6 to 35 fermions held together by a power-law potential

N identical fermions move in the three-dimensional continuum at zero total momentum, with H = Σpᵢ²/2m + Σv(rᵢⱼ) over all pairs and v(r) = r^(3/2). Units are ħ = m = 1. They have two spin states. Bound the bottom E of the spectrum when these hold 3 + 3, 6 + 3 or 20 + 15 particles.

Bounds are rounded outwards (lower ones down, upper ones up), with each boson energy in the summary rounded up. Gaps come from the printed numbers.

Pairs. At zero total momentum H is the sum over pairs of ap² + v with a = 2/N (Hall–Post), so an even pair is above that operator's lowest even level, and an odd pair above its lowest odd one. Even pairs outnumber odd ones by at most Σ(column − row) over the Young diagram whose columns are the spin populations.
Stars. H is also half the sum, over each choice of a central particle, of the others moving independently around it in ap² + v with a = 1/(N − 1) (Lévy-Leblond). They must fill its levels by Pauli's rule. Let Fₙ be the sum of the lowest n states; labels such as 1p count the levels within a partial wave. A spin state with n particles then contributes [(N − n)Fₙ + nFₙ₋₁]/2.
Upper bounds come from determinants of oscillator orbitals, the lowest being exp(−r²/2s), filled in the order x, y, z, xx, xy, xz, yy, …. With Q quanta, their internal kinetic energy is (Q + (3/2)(N − 1))/2s, and their potential energy is a sum of Talmi integrals Iₖ, the means of v in the densities r²ᵏ exp(−r²/2s). As v is concave in r², any tangent α + λr² lies above it, and that solvable problem bounds E from the same side (envelope theory).

N = 3 + 3. At a = 1/3 the even and odd levels are at least 1.691 and 2.654. The diagram gives −3, so at least 9 of the 15 pairs are odd, and E ≥ 6 × 1.691 + 9 × 2.654 ≥ 34.03. At a = 1/5 the lowest states are at or above 1.358 (1s) and 2.132 (1p ×3), so E ≥ 3 F₃ + 3 F₂ = 3 × 5.622 + 3 × 3.490 ≥ 27.33. The determinant has Q = 4 and ⟨H⟩ = 5.75/s + 5I₀ + 8I₁ + 2I₂. At s = 0.364, I₀, I₁, … ≈ 1.008, 1.511, 1.965, so ⟨H⟩ ≈ 15.80 + 21.06 and E ≤ 36.86. The tangent at r = 1.28 has α ≈ 0.3620 and λ ≈ 0.6629, so E ≤ 15α + 11.5√(12λ) ≤ 37.87.

N = 6 + 3. At a = 2/9 the even and odd levels are at least 1.421 and 2.231. The diagram gives −15, so on average at least 25.5 of the 36 pairs are odd, and E ≥ 10.5 × 1.421 + 25.5 × 2.231 ≥ 71.81. At a = 1/8 the lowest states are at or above 1.110 (1s), 1.743 (1p ×3), 2.291 (2s) and 2.340 (1d ×5), so E ≥ 1.5 F₆ + 3 F₅ + 3 F₃ + 1.5 F₂ = 1.5 × 10.970 + 3 × 8.630 + 3 × 4.596 + 1.5 × 2.853 ≥ 60.41. The determinant has Q = 9 and ⟨H⟩ = 10.5/s + 8I₀ + (183/8)I₁ − (9/4)I₂ + (59/8)I₃. At s = 0.294, I₀, I₁, … ≈ 0.85846, 1.2877, 1.6740, 2.0327, so ⟨H⟩ ≈ 35.714 + 47.548 and E ≤ 83.27. The tangent at r = 1.23 has α ≈ 0.3410 and λ ≈ 0.6763, so E ≤ 36α + 21√(18λ) ≤ 85.55.

N = 20 + 15. At a = 2/35 the even and odd levels are at least 0.794 and 1.246. The diagram gives −280, so on average at least 437.5 of the 595 pairs are odd, and E ≥ 157.5 × 0.794 + 437.5 × 1.246 ≥ 670.1. At a = 1/34 the lowest states are at or above 0.597 (1s), 0.937 (1p ×3), 1.232 (2s), 1.258 (1d ×5), 1.536 (2p ×3) and 1.566 (1f ×7), so E ≥ 7.5 F₂₀ + 10 F₁₉ + 10 F₁₅ + 7.5 F₁₄ = 7.5 × 26.500 + 10 × 24.934 + 10 × 18.670 + 7.5 × 17.104 ≥ 763.0. The determinant has Q = 75 and ⟨H⟩ ≈ 63/s + 2549.5 s^(3/4). At s = 0.142, ⟨H⟩ ≈ 443.7 + 589.8 and E ≤ 1033.5. The tangent at r = 1.01 has α ≈ 0.25376 and λ ≈ 0.74628, so E ≤ 595α + 126√(70λ) ≤ 1061.7.

Summary. The first bound puts every pair in the even level. The gap is between the best lower bound and the upper one, relative to the trial state's kinetic energy.
N | no Pauli rule | parity | stars | upper bound | gap
3 + 3 | 25.36 | 34.03 | 27.33 | 36.86 | 18% (parity)
6 + 3 | 51.15 | 71.81 | 60.41 | 83.27 | 32% (parity)
20 + 15 | 472.4 | 670.1 | 763.0 | 1033.5 | 61% (stars)
Subtracting the energy of a Gaussian state of as many bosons proves that antisymmetry costs at least 34.03 − 25.39 = 8.64 for N = 6, 71.81 − 51.22 = 20.59 for N = 9 and 763.0 − 473.0 = 290.0 for N = 35.